Testing the correlations of five spins 3/2

Let Cᵢⱼ = 4⟨Sᵢ·Sⱼ⟩, with ħ = 1. Does any state have these values?
  (a) C₁₂ = 0, C₁₃ = 1.7, C₁₄ = −1, C₁₅ = −3.2, C₂₃ = −2.5, C₂₄ = −7.5, C₂₅ = −10.5, C₃₄ = −11.5, C₃₅ = −4.2, C₄₅ = −0.5
  (b) C₁₂ = −10.3, C₁₃ = −9.3, C₁₄ = 2.8, C₁₅ = −6.8, C₂₃ = 4.3, C₂₄ = −9.1, C₂₅ = 7.6, C₃₄ = −8.8, C₃₅ = 5.3, C₄₅ = −9.1
  (c) C₁₂ = −1, C₁₃ = 0, C₁₄ = −11.6, C₁₅ = −2.4, C₂₃ = −6.5, C₂₄ = −7.5, C₂₅ = −1.5, C₃₄ = −0.5, C₃₅ = −6, C₄₅ = −6.1
  (d) C₁₂ = −10.8, C₁₃ = −9.3, C₁₄ = −2.7, C₁₅ = 3.8, C₂₃ = 1.3, C₂₄ = −7.8, C₂₅ = −11.8, C₃₄ = −7.8, C₃₅ = −8.8, C₄₅ = 3.3

(a) Each lies in a pair's range, [−15, 9]. The total spin S of a group fixes Σ Sᵢ·Sⱼ over its pairs at [S(S+1) − Σ s(s+1)]/2, and two groups with largest spins a ≥ b have a scalar product of at least −b(a + 1). So sums of C have floors, which the tables test on each group of sites.

For three sites, the sum over all pairs is at least 4·(3/4 − 3·(15/4))/2, at S = 1/2. The sum from each site in turn to the rest, such as C₁₂ + C₁₃, is at least 4·(−3/2)·4.
sites | all pairs ≥ −21 | each site with the rest ≥ −24
1 2 3 | −0.8 | 1.7, −2.5, −0.8
1 2 4 | −8.5 | −1, −7.5, −8.5
1 2 5 | −13.7 | −3.2, −10.5, −13.7
1 3 4 | −10.8 | 0.7, −9.8, −12.5
1 3 5 | −5.7 | −1.5, −2.5, −7.4
1 4 5 | −4.7 | −4.2, −1.5, −3.7
2 3 4 | −21.5 | −10, −14, −19
2 3 5 | −17.2 | −13, −6.7, −14.7
2 4 5 | −18.5 | −18, −8, −11
3 4 5 | −16.2 | −15.7, −12, −4.7

So no state has them: C₂₃ + C₂₄ + C₃₄ = −2.5 − 7.5 − 11.5 = −21.5 is 2.4% beyond its floor.

(b) Each lies in a pair's range, [−15, 9].

sites | all pairs ≥ −21 | each site with the rest ≥ −24
1 2 3 | −15.3 | −19.6, −6, −5
1 2 4 | −16.6 | −7.5, −19.4, −6.3
1 2 5 | −9.5 | −17.1, −2.7, 0.8
1 3 4 | −15.3 | −6.5, −18.1, −6
1 3 5 | −10.8 | −16.1, −4, −1.5
1 4 5 | −13.1 | −4, −6.3, −15.9
2 3 4 | −13.6 | −4.8, −4.5, −17.9
2 3 5 | 17.2 | 11.9, 9.6, 12.9
2 4 5 | −10.6 | −1.5, −18.2, −1.5
3 4 5 | −12.6 | −3.5, −17.9, −3.8

For four sites, the sum over all pairs is at least 4·(0 − 4·(15/4))/2, at S = 0. The sum from each site in turn to the rest, such as C₁₂ + C₁₃ + C₁₄, is at least 4·(−3/2)·(11/2). The three ways of splitting them into two pairs give sums such as C₁₃ + C₁₄ + C₂₃ + C₂₄, of at least 4·(−3)·4.
sites | all pairs ≥ −30 | each site with the rest ≥ −33 | two against two ≥ −48
1 2 3 4 | −30.4 | −16.8, −15.1, −13.8, −15.1 | −11.3, −12, −37.5
1 2 3 5 | −9.2 | −26.4, 1.6, 0.3, 6.1 | −4.2, −7.5, −6.7
1 2 4 5 | −24.9 | −14.3, −11.8, −15.4, −8.3 | −5.5, −35.3, −9
1 3 4 5 | −25.9 | −13.3, −12.8, −15.1, −10.6 | −7.5, −34, −10.3
2 3 4 5 | −9.8 | 2.8, 0.8, −27, 3.8 | −5, −6, −8.6

So no state has them: C₁₂ + C₁₃ + C₁₄ + C₂₃ + C₂₄ + C₃₄ = −10.3 − 9.3 + 2.8 + 4.3 − 9.1 − 8.8 = −30.4 is 1.3% beyond its floor.

(c) Each lies in a pair's range, [−15, 9].

sites | all pairs ≥ −21 | each site with the rest ≥ −24
1 2 3 | −7.5 | −1, −7.5, −6.5
1 2 4 | −20.1 | −12.6, −8.5, −19.1
1 2 5 | −4.9 | −3.4, −2.5, −3.9
1 3 4 | −12.1 | −11.6, −0.5, −12.1
1 3 5 | −8.4 | −2.4, −6, −8.4
1 4 5 | −20.1 | −14, −17.7, −8.5
2 3 4 | −14.5 | −14, −7, −8
2 3 5 | −14 | −8, −12.5, −7.5
2 4 5 | −15.1 | −9, −13.6, −7.6
3 4 5 | −12.6 | −6.5, −6.6, −12.1

sites | all pairs ≥ −30 | each site with the rest ≥ −33 | two against two ≥ −48
1 2 3 4 | −27.1 | −12.6, −15, −7, −19.6 | −25.6, −19.6, −9
1 2 3 5 | −17.4 | −3.4, −9, −12.5, −9.9 | −10.4, −15.9, −8.5
1 2 4 5 | −30.1 | −15, −10, −25.2, −10 | −23, −17, −20.2
1 3 4 5 | −26.6 | −14, −6.5, −18.2, −14.5 | −20.5, −9, −23.7
2 3 4 5 | −28.1 | −15.5, −13, −14.1, −13.6 | −15.5, −14.6, −26.1

So no state has them: C₁₂ + C₁₄ + C₁₅ + C₂₄ + C₂₅ + C₄₅ = −1 − 11.6 − 2.4 − 7.5 − 1.5 − 6.1 = −30.1 is 0.33% beyond its floor.

(d) Each lies in a pair's range, [−15, 9].

sites | all pairs ≥ −21 | each site with the rest ≥ −24
1 2 3 | −18.8 | −20.1, −9.5, −8
1 2 4 | −21.3 | −13.5, −18.6, −10.5
1 2 5 | −18.8 | −7, −22.6, −8
1 3 4 | −19.8 | −12, −17.1, −10.5
1 3 5 | −14.3 | −5.5, −18.1, −5
1 4 5 | 4.4 | 1.1, 0.6, 7.1
2 3 4 | −14.3 | −6.5, −6.5, −15.6
2 3 5 | −19.3 | −10.5, −7.5, −20.6
2 4 5 | −16.3 | −19.6, −4.5, −8.5
3 4 5 | −13.3 | −16.6, −4.5, −5.5

So no state has them: C₁₂ + C₁₄ + C₂₄ = −10.8 − 2.7 − 7.8 = −21.3 is 1.4% beyond its floor.